Gap of a frustration-free condensate with 5 modes

N bosons with annihilators a, b, c, d, e have the Hamiltonian H/N, where H = 2B₁†B₁ + 3B₂†B₂ + 2B₃†B₃ + 2B₄†B₄ + 2B₅†B₅ + B₆†B₆ + 2B₇†B₇ and
B₁ = ac − 2b²
B₂ = 2ad − bc
B₃ = ae − bd
B₄ = 4ae − c²
B₅ = 4bd − c²
B₆ = 2be − cd
B₇ = ce − 2d²
Bound the least nonzero level Δ as N → ∞.

All bounds are rounded outwards (lower ones down, upper ones up).

H is a sum of positive terms hᵢⱼ, one for each pair of particles. On monomials in the creation operators it acts by differentiation, and is an integer matrix. It conserves n(b) + 2n(c) + 3n(d) + 4n(e). Two particles: H = [[2,−8], [−4,16]] on ac,b²; H = [[12,−6], [−6,3]] on ad,bc; H = [[34,−2,−16], [−2,34,−16], [−8,−8,8]] on ae,bd,c²; H = [[4,−2], [−2,1]] on be,cd; H = [[2,−8], [−4,16]] on ce,d²; and H = 0 on any other pair. So a pair term has norm 40.

Upper bounds. A condensate φ on which every B vanishes has zero energy. Move one boson to an eigenvector of the weighted sum of ∇B∇Bᵀ/|φ|². That state is an eigenstate of H/N up to an error of order 1/√N, so each nonzero eigenvalue x is at least Δ. A search for condensates with low x gave these examples. By amplitudes a:b:c:d:e,
1:0:0:0:0 has [[0,0,0,0,0], [0,0,0,0,0], [0,0,2,0,0], [0,0,0,12,0], [0,0,0,0,34]], x²(x − 2)(x − 12)(x − 34) = 0, so Δ ≤ 2.
0:0:0:0:1 has [[34,0,0,0,0], [0,4,0,0,0], [0,0,2,0,0], [0,0,0,0,0], [0,0,0,0,0]], x²(x − 2)(x − 4)(x − 34) = 0, so Δ ≤ 2.
1:2:8:8:16 has [[9600,−768,−2128,32,544], [−768,3520,−1248,240,112], [−2128,−1248,1614,−1228,96], [32,240,−1228,2260,−548], [544,112,96,−548,178]]/389, so Δ ≤ 6.583.
1:1:2:1:1 has [[27,−15,−17,5,17], [−15,41,−18,9,1], [−17,−18,36,−22,−15], [5,9,−22,41,−11], [17,1,−15,−11,23]]/4, x²(8x³ − 336x² + 4545x − 19750) = 0, so Δ ≤ 9.620.

Lower bounds. H² sums products of pair terms that coincide (≥ 0), share one particle (T) or are disjoint (R ≥ 0). If T + tR ≥ κH for n particles and some fixed t, averaging over the n-subsets of N particles gives T + tR(n − 3)/(N − 3) ≥ κH(N − 2)/(n − 2). For large N the left side is at most H², so Δ ≥ κ/(n − 2). For n = 3, κ is the least generalized eigenvalue away from the zero mode. On the worst classes of connected states on which H acts, leaving out repeated spectra:
a²c,ab²: H = [[4,−8], [−8,16]], T = [[8,−16], [−16,32]], κ = 2
a²e,abd,ac²,b²c: H = [[68,−2,−16,0], [−4,46,−16,−12], [−16,−8,12,−8], [0,−6,−8,22]], T = [[2312,−92,−608,152], [−184,856,−128,−508], [−608,−64,200,−32], [152,−254,−32,242]], 83κ³ − 4929κ² + 77508κ − 222588 = 0, κ = 3.679
abe,acd,b²d,bc²: H = [[38,−2,−4,−16], [−2,15,−8,−12], [−2,−4,84,−16], [−8,−6,−16,14]], T = [[276,16,−200,−104], [16,112,−448,−8], [−100,−224,4488,−848], [−52,−4,−848,242]], 721κ³ − 48229κ² + 550414κ − 1704384 = 0, κ = 5.707
ace,ad²,b²e,bcd,c³: H = [[38,−8,−8,−2,−48], [−4,40,0,−6,0], [−4,0,24,−2,0], [−2,−12,−4,38,−48], [−8,0,0,−8,24]], T = [[536,−456,−344,304,−960], [−228,1056,56,−370,480], [−172,56,288,−106,288], [304,−740,−212,574,−960], [−160,160,96,−160,384]], 149κ⁴ − 8968κ³ + 164965κ² − 1100584κ + 2406016 = 0, κ = 4.987
ade,bce,bd²,c²d: H = [[46,−6,−4,−16], [−6,9,−8,−4], [−2,−4,84,−16], [−8,−2,−16,10]], T = [[820,−192,−200,−168], [−192,56,−512,168], [−100,−256,4488,−816], [−84,84,−816,162]], 469κ³ − 32639κ² + 377738κ + 1369008 = 0, κ = −2.879
ae²,bde,c²e,cd²: H = [[68,−2,−16,0], [−4,38,−16,−4], [−16,−8,12,−8], [0,−2,−8,18]], T = [[2312,−76,−608,136], [−152,280,−64,−76], [−608,−32,200,−64], [136,−38,−64,98]], 179κ³ − 8315κ² + 79620κ − 203220 = 0, κ = 4.320
be²,cde,d³: H = [[8,−2,0], [−4,3,−24], [0,−4,48]], T = [[32,−12,48], [−24,72,−792], [16,−132,1536]], κ² − 36κ + 126 = 0, κ = 18 − 3√22
That proves nothing.
For n = 4, t = 1, κ is the least generalized eigenvalue away from the zero mode. On the worst classes of connected states on which H acts, leaving out repeated spectra:
a³c,a²b²: H = [[6,−8], [−12,16]], T + R = [[24,−32], [−48,64]], κ = 4
abe²,acde,ad³,b²de,bc²e,bcd²,c³d: H = [[76,−2,0,−4,−16,0,0], [−4,51,−24,−8,−12,−4,−48], [0,−4,84,0,0,−6,0], [−4,−4,0,92,−16,−4,0], [−16,−6,0,−16,22,−8,−6], [0,−2,−18,−4,−8,89,−48], [0,−8,0,0,−2,−16,27]], T + R = [[3440,−132,48,−384,−840,152,192], [−264,1656,−2736,−776,−376,496,−1560], [16,−456,5856,56,96,−932,480], [−384,−388,168,5880,−1040,−560,480], [−840,−188,288,−1040,642,−560,408], [152,248,−2796,−560,−560,5966,−3504], [64,−260,480,160,136,−1168,918]], κ = 3.278
ade²,bce²,bd²e,c²de,cd³: H = [[80,−6,−4,−16,0], [−6,15,−8,−4,0], [−4,−8,88,−16,−6], [−16,−4,−16,14,−24], [0,0,−2,−8,51]], T + R = [[3952,−384,−352,−776,408], [−384,184,−592,128,144], [−352,−592,5208,−848,−420], [−776,128,−848,514,−1032], [136,48,−140,−344,1926]], κ = 4.817
So Δ ≥ 1.63.

Lower bounds on Δ as n grows. Knabe's version uses only the n-particle gap ε and the pair term's norm, and the other columns are κ/(n − 2):
n | largest matrix | gap ε of H ≥ | Knabe (ε − 40)/(n − 2) | t = 0 | t = 1 | t = 100 | seconds
3 | 5 | 8.951 | none | fails (≈ −2.9) | fails (≈ −2.9) | fails (≈ −2.9) | 0.03
4 | 8 | 12.89 | none | 0.787 | 1.63 | 2 | 0.1
5 | 12 | 16.83 | none | 2 | 2 | 2 | 0.1
7 | 24 | 24.69 | none | 2 | 2 | 2 | 0.3
10 | 55 | 34 | none | 2 | 2 | 2 | 1
15 | 150 | 43.99 | 0.306 | 1.99999 | 1.99999 | 1.99999 | 2

So Δ = 2 exactly. A worst state (uncertified) at n = 15, t = 100 has mean composition 91:5:4:≈0:≈0%, against 100:0:0:0:0% for the nearest tied best condensate above.